Bounds on the width of the lowest band of a planar rotor in the potential −6 cos φ + 6 cos 2φ − 25 cos 3φ

A planar rotor has H = (n − g)² + V in units of its rotational constant, with V = −6 cos φ + 6 cos 2φ − 25 cos 3φ and n = −i d/dφ on functions of period 2π. A flux of g quanta threads its ring. V has local minima of −25.5 at φ ≈ ±2.03; a local minimum of −25.0 at φ = 0; local maxima of 19.1 at φ ≈ ±1.02; a local maximum of 37.0 at φ = π. Bound the width of the lowest band, Δ, which is the ground energy at g = ½ minus that at g = 0.

Bounds, including derived ones, are rounded outwards (lower ones down, upper ones up). The relative width of Δ's interval comes from the printed numbers.

Gauging g away makes ψ periodic at g = 0 and antiperiodic at g = ½. Let E₀ be the lowest periodic level, and E₊ and E₋ the lowest even and odd antiperiodic ones, so that Δ = min(E₊, E₋) − E₀. In z = cos φ, V = −100z³ + 12z² + 69z − 6. Each of these states has the sign of a known function G, so μₜ = ∫zᵗ Gψ dφ are moments of a positive measure (Handy and Bessis). Write (H − E)Gh = GR, with primes for d/dz. Then ∫GRψ = 0 for h = zᵗ is their recursion, and their Hankel minors are nonnegative.
For E₀, with G = 1 and μ₀ = 1:
  R = (z² − 1)h″ + zh′ + (−100z³ + 12z² + 69z − 6 − E)h
  −100μₜ₊₃ + 12μₜ₊₂ + 69μₜ₊₁ + [(t² − 6) − E]μₜ − t(t − 1)μₜ₋₂ = 0
  μ₃ = −0.06 − 0.01E + 0.69μ₁ + 0.12μ₂
  μ₄ = (−18 − 3E + 82μ₁ − 25Eμ₁ + 1761μ₂)/2500
  μ₅ = (−15566 − 1761E + 120009μ₁ − 300Eμ₁ + 36832μ₂ − 2500Eμ₂)/250000
  μ₂μ₄ − μ₃² = (−36 − 12E − E² + 828μ₁ + 138Eμ₁ + 72μ₂ + 12Eμ₂ − 4761μ₁² − 1328μ₁μ₂ − 100Eμ₁μ₂ + 6900μ₂²)/10000 ≥ 0
For E₊, with G = cos(φ/2) and μ₀ = 1:
  R = (z² − 1)h″ + (2z − 1)h′ + (−100z³ + 12z² + 69z − 5.75 − E)h
  −100μₜ₊₃ + 12μₜ₊₂ + 69μₜ₊₁ + [0.25(4t² + 4t − 23) − E]μₜ − tμₜ₋₁ − t(t − 1)μₜ₋₂ = 0
  μ₃ = (−23 − 4E + 276μ₁ + 48μ₂)/400
  μ₄ = (−169 − 12E + 453μ₁ − 100Eμ₁ + 7044μ₂)/10000
  μ₅ = (−61703 − 7044E + 461536μ₁ − 1200Eμ₁ + 169828μ₂ − 10000Eμ₂)/1000000
For E₋, with G = sin(φ/2) and μ₀ = 1:
  R = (z² − 1)h″ + (2z + 1)h′ + (−100z³ + 12z² + 69z − 5.75 − E)h
  −100μₜ₊₃ + 12μₜ₊₂ + 69μₜ₊₁ + [0.25(4t² + 4t − 23) − E]μₜ + tμₜ₋₁ − t(t − 1)μₜ₋₂ = 0
  μ₃ = (−23 − 4E + 276μ₁ + 48μ₂)/400
  μ₄ = (31 − 12E + 453μ₁ − 100Eμ₁ + 7044μ₂)/10000
  μ₅ = (−59303 − 7044E + 501536μ₁ − 1200Eμ₁ + 169828μ₂ − 10000Eμ₂)/1000000

An h with R > 0 contradicts this, and so excludes E. The table has the best bounds found as more moments are used, each with an exactly checked h. Diagonalization guides the search for E.

moments up to | E₀ | E₊ | E₋ | Δ | seconds
z⁴ | none | none | none | none | 0.02
z⁶ | ≥ −21.313 | ≥ −20.879 | ≥ −21.275 | none | 0.05
z⁸ | ≥ −20.994 | ≥ −20.203 | [−17.676, −12.732] | ≤ 8.27 | 0.07
z¹⁰ | [−16.685, −13.502] | [−16.516, −13.721] | [−15.941, −13.576] | ≤ 2.97 | 0.1
z¹² | [−15.631, −15.072] | [−15.568, −15.240] | [−15.629, −15.092] | ≤ 0.391 | 0.1
z¹⁶ | [−15.464, −15.443] | [−15.462, −15.448] | [−15.340, −15.326] | ≤ 0.016 | 0.1
z²⁰ | [−15.45455, −15.45417] | [−15.45446, −15.45424] | [−15.33363, −15.33348] | ≤ 0.00031 | 0.2
z²⁴ | [−15.4543590, −15.4543556] | [−15.4543462, −15.4543445] | [−15.3335571, −15.3335537] | [0.0000094, 0.0000145] | 0.3
z²⁸ | [−15.454357318, −15.454357299] | [−15.454345296, −15.4543452861] | [−15.333555353, −15.333555340] | [0.0000120030, 0.0000120319] | 0.5
z³² | [−15.4543573085, −15.4543573082] | [−15.4543452910, −15.4543452908] | [−15.3335553469, −15.3335553467] | [0.0000120172, 0.0000120177] | 0.5

The last interval for Δ has a width of 4.2×10⁻⁵ times its midpoint. At g = ½ the ground state is even about φ = 0 in this gauge, and the first excitation energy lies in [0.1207899439, 0.1207899443].

The same method gives Δ as the moment of inertia is scaled, with V and the unit of energy kept. The factors 2 and 3 were not tried, as diagonalization gives too small a Δ there.

factor | Δ
0.5 | [0.00391846, 0.00391878]
1 | [0.0000120172, 0.0000120177]